Rydberg blockade on a 16-site patch of the honeycomb lattice, at detuning Δ = 3

16 atoms sit on a triangular grid of spacing 1 (dots are empty):
   .   1   2   .   3
 4   5   .   6   7
   .   8   9   .   .
10  11   .  12  13
   .  14  15   .  16
A radius of 1.3 blockades 17 pairs: 1–2, 1–5, 2–6, 3–7, 4–5, 5–8, 6–7, 6–9, 8–9, 8–11, 9–12, 10–11, 11–14, 12–13, 12–15, 13–16, 14–15. No such pair may be doubly excited. In units of half the Rabi frequency, H = −Σ σˣᵢ − Δk on the allowed configurations, where k counts excited atoms and Δ = 3. Bound the lowest energy E₀.

Bounds, including those on Hψ/ψ, ⟨k⟩ and the cliques' levels, are rounded outwards (lower ones down, upper ones up). Widths come from the printed bounds.

Keeping the blockade only inside the cliques {1,2}, {3,7}, {4,5}, {6}, {8,9}, {10,11}, {12}, {13,16}, {14,15} enlarges the space, which can only lower the energy. Each clique is then a superatom whose drive grows as √size, with lowest level −(3 + √(9 + 4×2))/2 > −3.562 and −(3 + √(9 + 4×1))/2 > −3.303, so E₀ ≥ −7×3.562 − 2×3.303 = −31.54.

Off-diagonal elements are ≤ 0, so E₀ ≥ min Hψ/ψ for any ψ > 0 (Barta). The N(k) configurations with k excitations leave at most F(k) atoms free to be excited. Take ψ = 1.97ᵏ. Then Hψ/ψ (last column) is lowest for an excited set that leaves the most free:
k | N | such a set | its free atoms | F | −k/1.97 − 3k − 1.97F ≥
0 | 1 | {} | {1…16} | 16 | −31.52
1 | 16 | {3} | {1,2,4,5,6,8…16} | 14 | −31.09
2 | 103 | {1,4} | {3,6…16} | 12 | −30.66
3 | 346 | {1,3,4} | {6,8…16} | 10 | −30.23
4 | 657 | {1,3,4,6} | {8,10…16} | 8 | −29.8
5 | 714 | {1,3,4,6,8} | {10,12…16} | 6 | −29.36
6 | 428 | {1,3,4,6,8,10} | {12…16} | 5 | −30.9
7 | 127 | {1,3,4,6,8,10,14} | {12,13,16} | 3 | −30.47
8 | 15 | {1,3,4,6,8,10,12,14} | {16} | 1 | −30.04
9 | 1 | {1,3,4,6,8,10,12,14,16} | {} | 0 | −31.57
So this ψ gives E₀ ≥ −31.57. From above, ψ = 5.8ᵏ weights the rows by N×33.64ᵏ, mostly k = 7 (7.1%), k = 8 (28.4%) and k = 9 (63.7%). The unrounded weights give ⟨k⟩ ≥ 8.550, so E₀ ≤ −(3 + 2/5.8)⟨k⟩ ≤ −28.59.

Now let ψ be any function of k. Barta gives E₀ ≥ −30.55 if every ratio r(k) = ψ(k+1)/ψ(k) has F(k)r(k) ≤ 30.55 − 3k − k/r(k−1). Rounding each down:
  r(0) = 30.55/16 → 1.9093
  r(1) = (30.55 − 3 − 1/1.9093)/14 → 1.9304
  r(2) = (30.55 − 6 − 2/1.9304)/12 → 1.9594
  r(3) = (30.55 − 9 − 3/1.9594)/10 → 2.0018
  r(4) = (30.55 − 12 − 4/2.0018)/8 → 2.0689
  r(5) = (30.55 − 15 − 5/2.0689)/6 → 2.1888
  r(6) = (30.55 − 18 − 6/2.1888)/5 → 1.9617
  r(7) = (30.55 − 21 − 7/1.9617)/3 → 1.9938
  r(8) = (30.55 − 24 − 8/1.9938)/1 → 2.5375
and finally 30.55 − 27 − 9/2.5375 ≈ 0.0032 ≥ 0. This is a tridiagonal eigenproblem with squared off-diagonals (k+1)F(k) = 16, 28, 36, 40, 40, 36, 35, 24, 9. Rayleigh's upper bound replaces F(k) by its mean (k+1)N(k+1)/N(k), giving 16, 2²×103/16 ≈ 25.8, 3²×346/103 ≈ 30.2, 4²×657/346 ≈ 30.4, 5²×714/657 ≈ 27.2, 6²×428/714 ≈ 21.6, 7²×127/428 ≈ 14.5, 8²×15/127 ≈ 7.56, 9²×1/15 ≈ 5.40.

Or each excited atom brings its own factor:
atoms | neighbours | factor | true occupation ≈
3, 16 | 3: {7} | 2.77 | 0.91
4, 10 | 4: {5} | 2.77 | 0.92
1, 14 | 1: {2,5} | 2.77 | 0.91
2, 15 | 2: {1,6} | 0.76 | 0.001
7, 13 | 7: {3,6} | 0.76 | 0.001
5, 11 | 5: {1,4,8} | 0.76 | <0.0001
6, 12 | 6: {2,7,9} | 2.77 | 0.91
8 | 8: {5,9,11} | 2.77 | 0.92
9 | 9: {6,8,12} | 0.76 | <0.0001
Of the 2408 configurations, none is worse than the first of these three:
  none excited, all free: −9×2.77 − 7×0.76 ≥ −30.250
  {1,3,4,6,8,10,12,14,16} excited, none free: −27 − 9/2.77 ≥ −30.250
  {2,5,7,9,11,13,15} excited, none free: −21 − 7/0.76 ≥ −30.211
So E₀ ≥ −30.250, against −31.57 with one factor.

Barta's and Rayleigh's bounds, each optimized separately, with parameters counted after symmetry and widths relative to the 2.7335 that driving provably gains below −27:
  ψ(k), from the two tridiagonal eigenvalues (9 parameters): [−30.5491, −28.6140], 71%
  a factor per excited atom (9 parameters): [−30.2468, −29.7332], 19%
  × a function of k (17 parameters, 0.1 s): [−29.8922, −29.7333], 5.8%
  × a factor per free atom (24 parameters, 0.2 s): [−29.7373, −29.7335], 0.14%
  × pair factors at distance 2 in the blockade graph (34 parameters, 0.5 s): [−29.7357, −29.7335], 0.080%
  eigenvector (all 2408 configurations): [−29.7336, −29.7335]

Eigenvectors also give E₀ ≥ −27.6888 at Δ = 2.75 and −31.8037 at 3.25. By concavity in Δ, the ground state's ⟨k⟩ lies between 4(29.7335 − 27.6888) = 8.1788 and 4(31.8037 − 29.7335) = 8.2808. So a measurement finds the one maximum independent set with probability ≥ ⟨k⟩ − 8 ≥ 0.1788 (numerically 0.45).